A ring of 24 squares around 1/3 of a flux quantum

· A B C · · · ·
D E F G H I J K
L M N ○ O P Q ·
R S T U V W X ·

A flux f = 1/3 threads the hole ○, and the lettered unit squares are field-free, with Neumann walls. Bound the lowest eigenvalue λ₁ of the continuum magnetic Laplacian.

Bounds, including those on the difference between two levels, are rounded outwards (lower ones down, upper ones up). Gaps and that difference come from the printed bounds.

For an upper bound, let ψ have constant modulus, and let its phase change only across the strips from the hole to the outside: U of length 1; CG of length 2; LMN and OPQ of length 3. They add like resistors, to Σ1/length = 13/6, so λ₁ ≤ (2π/3)²/(24×13/6) ≤ 0.0844.

From below, split ψ into its means on the squares and a remainder, which costs at least π². That gives 1/λ₁ ≤ 1/a + 1/π², where a is the lowest level of the squares' graph Laplacian, with the phase 2π/3 on TU. Less 0.0279, that matrix has these Gaussian pivots:

square | neighbours | diagonal | pivot
A | B E | 1.9721 | 1.972
B | A C F | 2.9721 | 2.465
C | B G | 1.9721 | 1.566
D | E L | 1.9721 | 1.972
E | A D F M | 3.9721 | 2.827
F | B E G N | 3.9721 | 2.901
G | C F H | 2.9721 | 1.729
H | G I O | 2.9721 | 2.394
I | H J P | 2.9721 | 2.554
J | I K Q | 2.9721 | 2.581
K | J | 0.9721 | 0.585
L | D M R | 2.9721 | 2.345
M | E L N S | 3.9721 | 2.851
N | F M T | 2.9721 | 1.873
O | H P V | 2.9721 | 2.449
P | I O Q W | 3.9721 | 2.878
Q | J P X | 2.9721 | 1.727
R | L S | 1.9721 | 1.399
S | M R T | 2.9721 | 1.368
T | N S U | 2.9721 | 0.987
U | T V | 1.9721 | 0.959
V | O U W | 2.9721 | 1.500
W | P V X | 2.9721 | 1.468
X | Q W | 1.9721 | 0.0020

All 24 are positive, so a > 0.0279 and λ₁ ≥ 0.0278. On Crouzeix–Raviart triangles of diameter h:

h | edges | Liu's bound | linear Ritz | gap/Ritz | time
1 | 158 | 0.0302 | 0.0383 | 21% | 20 ms
1/2 | 604 | 0.0323 | 0.0357 | 9.5% | 40 ms
1/4 | 2360 | 0.0332 | 0.0346 | 4.0% | 80 ms
1/8 | 9328 | 0.03367 | 0.03419 | 1.5% | 0.4 s

Given Liu's bound on a higher level, Lehmann–Goerisch with quartic elements encloses two.

f | graph bound | given | λ₁ | λ₂ | strips' bound
1/10 | 0.00265 | λ₃ ≥ 0.557 | 0.003275 to 0.003276 | 0.1490 to 0.1491 | π²/1300 ≤ 0.00760
1/5 | 0.0103 | λ₃ ≥ 0.549 | 0.01285 to 0.01286 | 0.1371 to 0.1372 | π²/325 ≤ 0.0304
3/10 | 0.0228 | λ₃ ≥ 0.541 | 0.02792 to 0.02793 | 0.1192 to 0.1193 | 9π²/1300 ≤ 0.0684
1/3 | 0.0278 | λ₃ ≥ 0.539 | 0.03392 to 0.03393 | 0.1123 to 0.1124 | π²/117 ≤ 0.0844
2/5 | 0.0387 | λ₃ ≥ 0.536 | 0.04682 to 0.04683 | 0.09809 to 0.09810 | 4π²/325 ≤ 0.122
9/20 | 0.0468 | λ₃ ≥ 0.534 | 0.05622 to 0.05623 | 0.08804 to 0.08805 | 81π²/5200 ≤ 0.154
1/2 | 0.0516 | λ₃ ≥ 0.534 | 0.06135 to 0.06136 | 0.08269 to 0.08271 | π²/52 ≤ 0.190

At f = 1/2 they avoid crossing by 0.0213 to 0.0214, and the lower quartic state has these probabilities, in percent and uncertified:

  · 5.9 5.7 5.5   ·   ·   ·   ·
5.5 5.3 5.0 4.9 4.4 4.5 5.0 5.5
5.0 4.4 3.4   ○ 2.9 3.8 4.5   ·
4.6 3.7 1.8 0.2 1.4 3.1 4.0   ·